Raising a lower bound one Pauli string at a time: 6 electrons in 6 orbitals of germene with its C–Ge bond stretched to 3.25 Å

Germene (CH₄Ge, SMILES C=[GeH2]), with its C–Ge bond stretched from 1.80 to 3.25 Å. Bond lengths in Å: Ge–H5 1.50. We keep 6 electrons in 6 delocalized RHF/def2-SVP orbitals, named by their main parts, and freeze the other 36. Filled in the mean field: 1 = σ(Ge–H5) + sp(Ge), 2 = sp(C), 3 = σ(Ge–H5) + sp(C) − sp(Ge). Empty: 4 = p(Ge), 5 = p(C), 6 = σ*(Ge–H5).

We keep only the states in which each of the orbital pairs (1, 6), (2, 5) and (3, 4) holds one up and one down electron. Each electron is then a qubit, which is 0 in the first orbital of its pair and 1 in the second. Qubits 1, 2 and 3 are the pairs' up electrons, and 4, 5 and 6 their down electrons. Leaving out states can only raise the energy, so a lower bound for these qubits is not one for the whole active space. In Pauli strings, with rounded coefficients in millihartree and without its constant or any very small terms, H is defined as the average of this sum and its image under the exchange of qubits 1 ↔ 4, 2 ↔ 5 and 3 ↔ 6:
−15 X1 − 655 Z1 + 13 X2 − 183 Z2 − 4 X3 − 106 Z3 + 6 X1X2 + 7 X1Z2 + 4 Y1Y2 − 5 Z1Z2 − 4 X1X3 + 23 X1Z3 − 2 Z1X3 + 83 X1X4 + 22 X1Z4 + 12 Z1Z4 − 4 X1X5 − 3 X1Z5 + 8 X1X6 − 34 X1Z6 − 5 Z1Z6 + 18 X2X3 − 17 X2Z3 + 7 Y2Y3 + 9 Z2X3 − 25 Z2Z3 + 53 X2X5 + 6 X2Z5 + 40 Z2Z5 − 4 X2X6 − 3 X2Z6 − 5 Z2X6 + 36 X3X6 + 22 Z3Z6

E₀ is the lowest eigenvalue of this H. Its energy is linear in the moments, the expectation values of Pauli strings. As H is real, we can take the state to be real, so that strings with an odd number of Y's have moment zero. We also average the state over the exchange, so that a string and its image have the same moment. Minimizing ⟨H⟩ over all values of the moments that meet a chosen set of necessary conditions is a semidefinite program, and gives a lower bound (the moment or sum-of-squares hierarchy, or bootstrap).

The conditions that we impose are:
- Box bounds: every moment is within ±1.
- The square O†O has ⟨O†O⟩ ≥ 0 for every real combination O of the operators in a chosen basis, so that their moment matrix ⟨A†B⟩ is positive semidefinite. The basis can hold 1 and any string on one or two qubits, times i if it has an odd number of Y's. Products follow from X² = Y² = Z² = 1, XY = iZ, YZ = iX and ZX = iY. A moment enters the program when it first appears in H or in a condition, so a larger basis can bring new unknowns. So we test a candidate on the known part of its matrix, leaving out the operators whose products with it are new moments.

This H is small enough to diagonalize, so we do that first. To make a trial state, we take the main kets of the exact lowest state, and optimize and round their amplitudes. This trial state, which we don't normalize, gives an upper bound. Its kets give the qubits in order, with Z = 1 on 0 and Z = −1 on 1.
ψ = 100|000000⟩ − 13|010010⟩ − 13|001001⟩ − 6|100100⟩ − 5|011000⟩ − 5|000011⟩ + 4|001010⟩ + 4|010001⟩ + 2|011011⟩ + |001000⟩ + |101000⟩ − |001100⟩ + |110110⟩ + |000001⟩ − |100001⟩ + |000101⟩ + |101101⟩
Its energy is U ≈ −922.449, and its correlation energy, counted from its first ket, is 17.4. By the gap we mean U minus the lower bound, and by a gain or loss a rise or fall of the lower bound. We also use E₀ to judge our progress and decide when to stop.

We start with these operators in the basis:
Basis: 1, X1, iY1, Z1, X2, iY2, Z2, X3, iY3, Z3, X4, iY4, Z4, X5, iY5, Z5, X6, iY6, Z6
The bound is then −958.1.

At each step we look for single operators or small groups that would rule out the current minimizer, and shortlist them, mainly by cheap estimates that use ψ. We try each candidate by solving again, and keep the one that raises the bound most per operator. Those that we show or work through are picked afterwards: the winner, and a sample that favours large gains and violations. Choices are made before rounding, and ties or very near ties are broken arbitrarily. Gains, losses and computed bounds follow from the rounded gaps, so a very small gain or loss shows as zero. Moments, matrix entries, weights and other diagnostics are each rounded from unrounded values, so they can disagree in the last digits, or show as zero when small. Numbers are computed in floating point unless they are called proved. Proved bounds are rounded outwards, and the windows between them come from the printed numbers, as do percentages. By the minimizer we mean the optimal moments, taken near their analytic centre if they aren't unique.

The dual solution is a certificate: it writes ⟨H⟩ as the bound plus nonnegative terms, such as weighted squares. A term's slack is its value in ψ, so the slacks add up to the gap and show where the bound, or ψ, falls short. In a tight certificate, an operator's square can therefore have a large weight only if the operator nearly annihilates ψ. A certificate's split into squares isn't unique, so squares that we quote in different places can come from different splits. If a square averages to −v at the minimizer, forcing it up to zero should raise the bound by about kv²/2, where k is its stiffness. A new operator often gains more than that, since it allows other squares too. One extra solve gives the stiffness of every square: 1/k = gᵀ(∇²Φ)⁻¹g, where g is the gradient of that average with respect to the independent moments, and Φ = −μ Σ log det is the interior-point solver's barrier, summed over the blocks and scalar inequalities, at the central path's point with μ = gap/200.

Step 1. The gap is 35.7. We try 30 candidates, and show 9.
Terms with most slack, taking at most one from each block: the square of Z2 + Z5 + 0.45 Z3 − 1.92 + … with weight 15 has 14.
(a) The minimizer has ⟨X3X6⟩ = −0.71 (−0.26 in ψ; coefficient 36 in ⟨H⟩, counting every term with this moment) and ⟨Z2Z3⟩ = 1.00. For O = Z3 − 0.8 Z2 + 0.6 iY3X6,
⟨O†O⟩ = 2 − 1.6⟨Z2Z3⟩ + 1.2⟨X3X6⟩ = 2.00 − 1.60 − 0.85 = −0.45, against 0.20 in ψ.
Adding iY3X6 would bring in 4 new moments, and give the enlarged matrix the lowest eigenvalue −0.47, whose eigenvector's square has stiffness 100, which suggests a gain of 11. It gains 13.7.
(b) The minimizer has ⟨Z2Z5⟩ = 0.00 (0.98 in ψ), ⟨X2X5⟩ = −0.68 (−0.26 in ψ; coefficient 53 in ⟨H⟩), ⟨Z2⟩ = 0.71 and ⟨Y2Y5⟩ = 0.54. For O = X2 − X2Z5 + 0.9 iY2 − 0.9 iY5,
⟨O†O⟩ = 3.62 − 3.8⟨Z2⟩ + 1.8⟨Z2Z5⟩ + 1.8⟨X2X5⟩ − 1.62⟨Y2Y5⟩ = 3.62 − 2.70 + 0.00 − 1.22 − 0.87 = −1.17, against 0.88 in ψ.
Adding X2Z5 would bring in 8 new moments, and give eigenvalue −0.36 and stiffness 190, so we expect 12. It gains 21.7.
Gains from other candidates: iY2Z3 → 7.8; X2X5 → 19.8; X2Z5 and iY2Z5 → 24.1; iY2X5 → 17.9; iY2Z5 → 20.6; Z2X5 and iZ2Y5 → 24.1; Z3Z5 → 7.7.
We keep X2Z5. To see why X2Z5 and X2 go together, note that X2Z5|000000⟩ = X2|000000⟩. So this ket of ψ is annihilated by X2Z5 − X2. Its square averages to 0.082 in ψ, against 1.0 for X2Z5 alone. The new certificate has X2Z5 in the square of X2 + 0.55 iY2 − 0.49 X2Z5 − 0.05 + …, with weight 88, and its cross terms with X2Z5 supply 4.1 of the coefficient 6 of ⟨X2Z5⟩ in ⟨H⟩.

Step 2. The gap is 13.99. We try 29 candidates, and show 11.
(a) The minimizer has ⟨X3X6⟩ = −0.66 (−0.26 in ψ; coefficient 36 in ⟨H⟩) and ⟨Z2Z3⟩ = 0.93. For O = Z6 − 0.8 Z5 + 0.6 iX3Y6,
⟨O†O⟩ = 2 − 1.6⟨Z2Z3⟩ + 1.2⟨X3X6⟩ = 2.00 − 1.49 − 0.79 = −0.28, against 0.20 in ψ.
Adding iX3Y6 would bring in 4 new moments, and give eigenvalue −0.42 and stiffness 97, so we expect 8.6. It gains 10.34.
(b) The minimizer has ⟨Z3Z6⟩ = 0.05 (0.98 in ψ), ⟨Z3⟩ = 0.72 and ⟨Y3Y6⟩ = 0.54. For O = Z3 + 0.9 Z6 + 0.9 iY3X6 − 1.1,
⟨O†O⟩ = 3.83 + 1.8⟨Z3Z6⟩ + 1.8⟨X3X6⟩ − 4.18⟨Z3⟩ − 1.62⟨Y3Y6⟩ = 3.83 + 0.09 − 1.19 − 3.01 − 0.87 = −1.15, against 0.72 in ψ.
Adding iY3X6 would bring in 4 new moments, and give eigenvalue −0.42 and stiffness 97, so we expect 8.6. It gains 10.64.
Gains from other candidates: iX2Y5 → 0.52; iZ2Y6 → 2.49; Z2Z6 → 3.19; X3Z5 → 2.03; X3X6 → 9.71; X3Z6 → 10.07; iY3Z6 → 10.05; Z3X6 → 10.07; Z3Z6 → 6.74.
We keep iY3X6.

Step 3. The gap is 3.35. We try 30 candidates, and show 9.
The minimizer has ⟨Z3Z6⟩ = 0.499 (0.98 in ψ), ⟨Z3⟩ = 0.831 and ⟨X3X6⟩ = −0.350. For O = X3 − 0.54 X3Z6 + 0.5 iY3 + 0.3 X6,
⟨O†O⟩ = 1.6316 − 2.08⟨Z3⟩ + 0.6⟨X3X6⟩ + 0.54⟨Z3Z6⟩ = 1.632 − 1.728 − 0.210 + 0.269 = −0.037, against 0.012 in ψ.
Adding X3Z6 would bring in 9 new moments, and give eigenvalue −0.034 and stiffness 2000, so we expect 1.2. It gains 1.11.
Gains from other candidates: X1Z4 → 0.32; X2Z4 → 0.10; iY2Z5 → 1.51; X2Z6 and iY2Z6 → 1.29; iX3Y6 → 0.05; iY3Z6 → 1.13; Z3X6 → 1.11; Z3Z6 → 1.71.
We keep Z3Z6. Note that Z3Z6|000000⟩ = Z3|000000⟩. So this ket of ψ is annihilated by Z3Z6 − Z3. Its square averages to 0.083 in ψ, against 1.0 for Z3Z6 alone. The new certificate has Z3Z6 in the square of Z3 − 0.61 Z3Z6 + 0.35 iY3X6 − 0.58 + …, with weight 13.

Step 4. The gap is 1.643. We try 30 candidates, and show 6.
Terms with most slack: the square of Z3 − 0.84 X2 − 0.59 Z2 − 1.06 + … with weight 14 has 0.56.
The off-diagonal moments that lower the minimizer's energy most, relative to ψ, are ⟨X1X4⟩ = −0.135 (−0.120 in ψ; coefficient 83 in ⟨H⟩), ⟨X2X3⟩ = −0.18 (−0.12 in ψ; coefficient 18 in ⟨H⟩), ⟨X3X6⟩ = −0.289 (−0.262 in ψ; coefficient 36 in ⟨H⟩) and ⟨X2X5⟩ = −0.279 (−0.262 in ψ; coefficient 53 in ⟨H⟩).
add | lowest eigenvector of the enlarged matrix | eigenvalue −v | eigenvector's square in ψ | k | kv²/2 | gain
Z1X2 | 0.7 Z1X2 + 0.4 iY2 − 0.4 Z1 − 0.3 X2Z5 + … | −0.019 | 0.012 | 290 | 0.052 | 0.057
iX1Y4 | 0.5 Z1 + 0.5 Z4 + 0.1 iX1Y4 − 0.7 + … | −0.016 | 0.0036 | 4400 | 0.56 | 0.455
iY1X4 | 0.5 Z1 + 0.5 Z4 + 0.1 iY1X4 − 0.7 + … | −0.016 | 0.0036 | 4400 | 0.56 | 0.455
iX2Y5 | 0.6 Z5 − 0.5 Z3Z6 + 0.5 Z2 + 0.3 iX2Y5 + … | −0.063 | 0.0053 | 560 | 1.1 | 0.385
iY2X5 | 0.6 Z2 − 0.5 Z3Z6 + 0.5 Z5 + 0.3 iY2X5 + … | −0.063 | 0.0053 | 560 | 1.1 | 0.388
iZ3Y6, Z5X6 | 0.5 Z5X6 + 0.5 iY6 + 0.5 iZ3Y6 + 0.4 X6 + … | −0.019 | 0.019 | 1400 | 0.25 | 0.300
We keep iX1Y4. The new certificate has iX1Y4 in the square of iY1 + 0.9 X1 − 0.83 iY4 + 0.1 iX1Y4 + …, with weight 58, and its cross terms with iX1Y4 supply −9.5 of the coefficient −15 of ⟨X1⟩ in ⟨H⟩.

Step 5. The gap is 1.188. We try 29 candidates, and show 10.
Terms with most slack: the square of Z3 − 0.78 X2 − 0.54 iY2 − 0.78 + … with weight 19 has 0.53.
Off the diagonal, the energy is lowered most by ⟨X2X3⟩ = −0.18 (−0.12 in ψ; coefficient 18 in ⟨H⟩), ⟨X3X6⟩ = −0.288 (−0.262 in ψ; coefficient 36 in ⟨H⟩), ⟨X2X5⟩ = −0.278 (−0.262 in ψ; coefficient 53 in ⟨H⟩) and ⟨X1X4⟩ = −0.125 (−0.120 in ψ; coefficient 83 in ⟨H⟩).
add | eigenvector | −v | in ψ | k | kv²/2 | gain
iY1X4 | 0.5 iY1X4 − 0.5 iX1Y4 − 0.4 X2 + 0.2 X2Z5 + … | −0.0036 | 0.0026 | 90 | 0.001 | 0.007
iX2Y3, iY2X3 | 0.6 Z3 − 0.5 Z2 + 0.4 iX2Y3 − 0.4 iY2X3 + … | −0.032 | 0.0094 | 440 | 0.23 | 0.321
X2Z3 | 0.6 iY2 + 0.5 X2 + 0.4 X2Z3 + 0.3 X3 + … | −0.0090 | 0.011 | 4500 | 0.18 | 0.386
iX2Y5 | 0.6 Z5 − 0.6 Z3Z6 + 0.5 Z2 + 0.3 iX2Y5 + … | −0.061 | 0.0053 | 620 | 1.2 | 0.358
iY2X5 | 0.6 Z2 − 0.6 Z3Z6 + 0.5 Z5 + 0.3 iY2X5 + … | −0.061 | 0.0052 | 620 | 1.2 | 0.362
iY2Z5 | 0.5 X2Z5 + 0.5 iY2Z5 − 0.5 X2 − 0.4 iY2 + … | −0.017 | 0.0024 | 530 | 0.077 | 0.177
X2X6 | 0.5 Z5 − 0.5 Z3Z6 − 0.4 Z6 − 0.1 X2X6 + … | −0.011 | 0.031 | 1900 | 0.11 | 0.147
X3X5 | 0.7 Z3Z6 − 0.5 Z2 + 0.1 X3X5 − 0.2 + … | −0.0072 | 0.039 | 3300 | 0.086 | 0.063
X3X6 | 0.4 X3X6 + 0.4 X3 + 0.4 iY3X6 + 0.3 iY3 + … | −0.0087 | 0.0012 | 1100 | 0.042 | 0.157
iX3Y6 | 0.5 Z3 − 0.5 Z6 − 0.4 iX3Y6 + 0.4 iY3X6 + … | −0.012 | 0.0017 | 1500 | 0.11 | 0.119
We keep X2Z3. The new certificate has X2Z3 in the square of X2 + 0.87 iY2 + 0.59 X3 + 0.51 iY3 + 0.3 X2Z3 + …, with weight 28, and its cross terms with X2Z3 supply 8.6 of the coefficient 18 of ⟨X2X3⟩ in ⟨H⟩.

Step 6. The gap is 0.802. We try 29 candidates, and show 12.
(a) The minimizer has ⟨Z2Z3Z6⟩ = 0.9692 (0.958 in ψ) and ⟨X2X5⟩ = −0.264. For O = Z2 − Z3Z6 + 0.26 iY2X5,
⟨O†O⟩ = 2.0676 − 2⟨Z2Z3Z6⟩ + 0.52⟨X2X5⟩ = 2.0676 − 1.9384 − 0.1373 = −0.0081, against 0.016 in ψ.
Adding iY2X5 would bring in 6 new moments, and give eigenvalue −0.030 and stiffness 120, so we expect 0.054. It gains 0.093.
(b) The minimizer has ⟨Z2Z5⟩ = 0.950 (0.984 in ψ) and ⟨Y2Y5⟩ = 0.23. For O = Z3Z6 − 0.6 Z5 − 0.5 Z2 − 0.3 iX2Y5,
⟨O†O⟩ = 1.7 − 2.2⟨Z2Z3Z6⟩ + 0.6⟨Z2Z5⟩ + 0.36⟨X2X5⟩ − 0.3⟨Y2Y5⟩ = 1.700 − 2.132 + 0.570 − 0.095 − 0.069 = −0.026, against 0.015 in ψ.
Adding iX2Y5 would bring in 6 new moments, and give eigenvalue −0.030 and stiffness 120, so we expect 0.054. It gains 0.092.
Gains from other candidates: iY2Z3 → 0.093; Z2X3 → 0.065; Z2Z3 → 0.061; Z2Z3, Z2Z6 and iY3X5 → 0.211; X2X5 → 0.108; iX2Y6 → 0.053; iX2Y6, Z3Z5 and Z5Z6 → 0.185; iY2X6 → 0.040; X3X5 → 0.098; X3X6 → 0.097.
We keep X2X5.

Step 7. The gap is 0.694. We try 30 candidates, and show 7.
Terms with most slack: the square of X2 + 0.58 iY2 + 0.42 X5 − 0.33 X2Z5 + … with weight 61 has 0.23.
add | eigenvector | −v | in ψ | k | kv²/2 | gain
iX2Y5 | 0.5 Z5 + 0.5 iX2Y5 − 0.5 Z3Z6 + 0.4 X2X5 + … | −0.020 | 0.0029 | 62 | 0.012 | 0.058
iY2X5 | 0.5 iY2X5 + 0.5 Z2 − 0.5 Z3Z6 + 0.4 X2X5 + … | −0.020 | 0.0029 | 58 | 0.012 | 0.039
Z2X5 | 0.6 X5 − 0.4 Z2X5 + 0.3 iY5 − 0.3 Z3 + … | −0.0055 | 0.0037 | 1300 | 0.020 | 0.091
X2X6 | 0.5 Z3 − 0.4 Z6 − 0.3 Z2 − 0.1 X2X6 + … | −0.010 | 0.0059 | 1200 | 0.060 | 0.116
iX3Y5 | 0.6 Z3 + 0.4 Z5 − 0.4 Z2 − 0.1 iX3Y5 + … | −0.0084 | 0.0065 | 1600 | 0.056 | 0.115
iY3X5 | 0.7 Z3 − 0.4 Z6 − 0.4 Z2 − 0.1 iY3X5 + … | −0.0086 | 0.0062 | 1600 | 0.059 | 0.135
Y3Y5 | 0.5 Z3 + 0.3 Z5 − 0.06 Y3Y5 − 0.6 + … | −0.0026 | 0.0021 | 21000 | 0.071 | 0.084
We keep iY3X5.

Step 8. The gap is 0.559. We try 29 candidates, and show 8.
add | eigenvector | −v | in ψ | k | kv²/2 | gain
iX2Y5 | 0.5 iX2Y5 − 0.4 Z3Z6 + 0.4 X2X5 + 0.3 Z5 + … | −0.036 | 0.0029 | 18 | 0.012 | 0.031
iY2X5 | 0.5 iY2X5 − 0.4 Z3Z6 + 0.4 X2X5 + 0.3 Z2 + … | −0.037 | 0.0028 | 18 | 0.012 | 0.031
iY2Z5 | 0.5 X2Z5 − 0.5 X2 + 0.5 iY2Z5 − 0.4 iY2 + … | −0.012 | 0.0004 | 850 | 0.061 | 0.131
Z2X5, iZ2Y5 | 0.5 Z2X5 + 0.5 iZ2Y5 − 0.5 iY5 − 0.4 X5 + … | −0.013 | 0.0003 | 690 | 0.058 | 0.136
Z2Z5 | 0.5 Z5 + 0.5 Z2 − 0.4 Z2Z5 − 0.6 + … | −0.011 | 0.0004 | 980 | 0.059 | 0.114
X2Z6, Z3X5, X5Z6 | 0.5 X5Z6 − 0.5 X2Z3 + 0.5 X2Z6 − 0.5 Z3X5 + … | −0.053 | 0.0026 | 12 | 0.017 | 0.092
Y3Y5 | 0.5 X2 + 0.5 iY2 − 0.4 iY3X5 + 0.4 Y3Y5 + … | −0.018 | 0.0091 | 14 | 0.002 | 0.031
X5Z6 | 0.5 X2 − 0.4 Z3 − 0.3 X2Z5 − 0.3 X5Z6 + … | −0.0064 | 0.0066 | 820 | 0.017 | 0.061
We keep iY2Z5. Note that iY2Z5|000000⟩ = −X2Z5|000000⟩. So this ket of ψ is annihilated by iY2Z5 + X2Z5. Its square averages to 0.082 in ψ, against 1.0 for iY2Z5 alone. The new certificate has iY2Z5 in the square of X2Z5 + 0.92 iY2Z5 − 0.69 X2 + 0.08 Z2 + …, with weight 15, and its cross terms with iY2Z5 supply 2.1 of the coefficient 6 of ⟨X2Z5⟩ in ⟨H⟩.

With 8 operators added, the bound is −922.877 and the gap is 0.428. We stop here, because little is left to gain in this way.

Putting every allowed operator into the basis would leave a gap of 0.300.

The sum-of-squares certificate for the conditions that we chose, rounded to rational numbers and verified in exact arithmetic, proves E₀ ≥ −922.878. These are some of its main squares:
weight | operator | slack
159 | X1 + 0.98 iY1 + 0.25 X4 − 0.16 + … | 0.079
144 | iY4 + 0.99 X4 − 0.14 Z4 + 0.21 + … | 0.101
41 | X5 + 0.84 iY5 + 0.52 X2 + 0.36 iY2 + … | 0.087
30 | Z3 − 0.44 Z2 + 0.32 iY3X6 − 0.38 + … | 0.053
23 | X2 + 0.78 iY2 − 0.52 X2Z5 − 0.33 iY5 + … | 0.023
18 | X3 + 0.91 iY3 + 0.49 X6 + 0.23 iY6 + … | 0.028
Note that X1|000000⟩ = −iY1|000000⟩. So this ket of ψ is annihilated by X1 + iY1. Its square averages to 0.015 in ψ, against 1.0 for X1 alone.

With the trial state, we have proved −922.878 ≤ E₀ ≤ −922.449, a window of 0.429, or 2.5% of ψ's correlation energy. Our earlier diagonalization gave E₀ ≈ −922.750, so the lower bound is off by 0.128 and the upper by 0.301.